Temple and Schur bounds for Mn₄ as a cubane

All 4 sites are Mn³⁺ (s = 2). H = Σ J Sᵢ·Sⱼ over 6 bonds (model values, cm⁻¹):
J = 10 on 1–3, 1–4, 2–3, 3–4
J = 8 on 1–2
J = −3 on 2–4
Bound E(S), the lowest energy of total spin S, and find the ground state's spin.

Bounds are rounded outwards (lower ones down, upper ones up), and the squared elements w and the terms of Schur's sum are rounded up. Errors and differences come from the printed numbers.

With S(…) summing spins, H is H₀ = −3 S₂·S₄ + 8 S₁·S(2,4) + 10 S(1,2,4)·S₃ plus V = 2 S₁·S₄. If S(2,4) and S(1,2,4) have spins a and b, H₀ has Kambe's levels ε = −5.5 a(a+1) − b(b+1) + 5 S(S+1) − 36. Also 2 S₁·S₄ ≥ −2×2×(2 + 1) = −12.

By Weyl, a sector's nth level is at least its nth ε − 12; ρ is this bound for n = 2. Its first Kambe state has ⟨H⟩ = η ≥ E, where each bond of V adds J × projection factors × the dot product of the groups it joins. V's squared elements w to other states follow from 6j symbols, and only nonzero ones are listed. Temple gives E ≥ η − Σw/(ρ − η) if η < ρ. The Schur complement gives E ≥ L if L < ρ and Σ w/(ε − 12 − L) ≤ η − L.

S = 0, 5 multiplets: (a, b) = (4, 2) at ε = −152, (3, 2) at −108, (2, 2) at −75, (1, 2) at −53, …
  η = −152 + 2×(1/2)×(−10) = −162, and ρ = −120.
  To (3, 2) at −108: w = 2²×9/7 < 5.1429
  Temple: E ≥ −162 − 5.1429/42 ≥ −162.123.
  Schur: L = −162.123 works, as 5.1429/42.123 ≤ 0.1221 ≤ 0.123.

S = 1, 12 multiplets: (a, b) = (4, 3) at ε = −148, (4, 2) at −142, (3, 3) at −104, (3, 2) at −98, …
  η = −148 + 2×(1/2)×(−7) = −155, and ρ = −154.
  To (3, 3) at −104: w = 2²×75/28 < 10.72
  Temple: E ≥ −155 − 10.72/1 ≥ −165.720, worse than Weyl's −160.
  Schur: L = −155.273 works, as 10.72/39.273 ≤ 0.273 ≤ 0.273.

Diagonalization certifies −162.107342 ≤ E(0) ≤ −162.107341. Errors from that upper end, relative to η − E ≈ −162 + 162.107341 = 0.107341, with Schur and Ritz keeping the lowest Kambe states exactly:
  Weyl: ≥ −164 (1763%)
  Temple: ≥ −162.123 (15%)
  1 state: ≥ −162.123 (15%), ≤ −162 (100%)
  2 states: ≥ −162.107393 (0.048%), ≤ −162.10690 (0.41%)
  3 states: ≥ −162.107342 (<0.01%), ≤ −162.107340 (<0.01%)
Second-order perturbation theory, −162 − 5.1429/44 ≈ −162.1169, is too low by 8.9% of η − E.

For other spins Weyl gives E(2) ≥ −148 from (4, 4), E(3) ≥ −128 from (4, 5), E(4) ≥ −100 from (4, 6), and no less for the rest. So S = 0 is lowest, by between −155.273 + 162.107341 = 6.834341 and −155 + 162.107342 = 7.107342 cm⁻¹.